Frustrating spins 1/2 and 1 on an 8-site fragment of the triangular lattice

Sites 1, 2, 6, 8 have spin s = 1; sites 3, 4, 5, 7 have spin s = 1/2. H = Σ J Sᵢ·Sⱼ over 10 bonds:
J = 4 on 2–3, 2–4, 4–5, 5–7, 6–7, 7–8
J = −1 on 1–2, 3–4
J = x on 5–6, 6–8
As x rises from 0, bound the first point x* at which the ground state's total spin changes.

Bounds are rounded outwards (lower ones down, upper ones up), and the intercepts and slopes of the states' lines are rounded up. Percentages come from the printed bounds.

Write H = A + xB. For x ≤ 0, Lieb–Mattis applies to the sublattices {1,2,5,6,8} and {3,4,7}, of spins 4×1 + 1/2 = 9/2 and 3×1/2 = 3/2, so S = 3. Let E be the lowest energy with S = 3, and F that of the other 6 sectors. Certified diagonalization (<0.1 s) gives, at x = 0:
S | multiplets | energy ≥ | slope ⟨B⟩ ≤
0 | 30 | −15.028 | 0.660
1 | 72 | −15.776 | 1.343
2 | 76 | −16.097 | 1.378
3 | 52 | −16.404 | 1.436
4 | 24 | −11.809 | 1.475
5 | 7 | −3.372 | 1.496
6 | 1 | 8.749 | 1.501

Split B into solvable pieces, with S(…) summing spins:
  S₆·S(5,8) ≥ −1×(3/2 + 1) = −2.5
So B ≥ −2.5. By Weyl, F ≥ −16.097 − 2.5x while E's state at x = 0 gives E ≤ −16.403 + 1.436x, so x* ≥ 0.306/3.936 ≥ 0.0777.

E and F are concave, so they lie above their chords and below their states' lines ⟨A⟩ + x⟨B⟩. The spin holds while one of E's lines is under F's chords, and has changed once one of F's lines is under E's chords. A coarse scan first finds the spin changed at x = 1, so start there.
x = 1: E ≥ −14.986 with line −16.379 + 1.395x, and F ≥ −15.344 (S = 2) with line −14.479 − 0.863x.
  −16.403 + 1.436x minus F's chord is −0.306 at 0 and 0.377 at 1, so x* ≥ 1×0.306/0.683 ≥ 0.44.
  −14.479 − 0.863x minus E's chord is 1.925 at 0 and −0.356 at 1, so x* ≤ 1×1.925/2.281 ≤ 0.85.
x = 0.6: E ≥ −15.548 with line −16.397 + 1.416x, and F ≥ −15.316 (S = 2) with line −15.965 + 1.084x.
  [0, 0.6] is safe: at worst, at 0.6, −15.547 < −15.316.
  −16.397 + 1.416x minus F's chord is −0.2314 at 0.6 and 0.363 at 1, so x* ≥ 0.6 + 0.4×0.2314/0.5944 ≥ 0.755.
  −14.479 − 0.863x minus E's chord is 0.5512 at 0.6 and −0.356 at 1, so x* ≤ 0.6 + 0.4×0.5512/0.9072 ≤ 0.844.
x = 0.8: E ≥ −15.266 with line −16.39 + 1.407x, and F ≥ −15.209 (S = 2) with line −14.991 − 0.27x.
  [0.6, 0.8] is safe: at worst, at 0.8, −15.264 < −15.209.
  −16.39 + 1.407x minus F's chord is −0.0554 at 0.8 and 0.361 at 1, so x* ≥ 0.8 + 0.2×0.0554/0.4164 ≥ 0.8266.
  −14.991 − 0.27x minus E's chord is 0.059 at 0.8 and −0.275 at 1, so x* ≤ 0.8 + 0.2×0.059/0.334 ≤ 0.8354.
x = 0.84: E ≥ −15.2091 with line −16.3886 + 1.4043x, and F ≥ −15.2244 (S = 2) with line −14.7894 − 0.5177x.
  −16.3886 + 1.4043x minus F's chord is −0.05616 at 0.8 and 0.015412 at 0.84, so x* ≥ 0.8 + 0.04×0.05616/0.071572 ≥ 0.8313.
  −14.7894 − 0.5177x minus E's chord is 0.06244 at 0.8 and −0.015168 at 0.84, so x* ≤ 0.8 + 0.04×0.06244/0.077608 ≤ 0.8322.

So 0.8313 ≤ x* ≤ 0.8322. The width is 0.11% of the lower end, and Weyl's bound reached 9.3% of that end. To first order in x, S = 0 would cross at (−15.028 + 16.404)/(1.436 − 0.66) ≈ 1.77. Classical spins start to cant near 0.800. Further diagonalization finds a ground state with S = 2 at x = 0.834 and 1; S = 1 at x = 1.5, 2, 3, 5 and 10.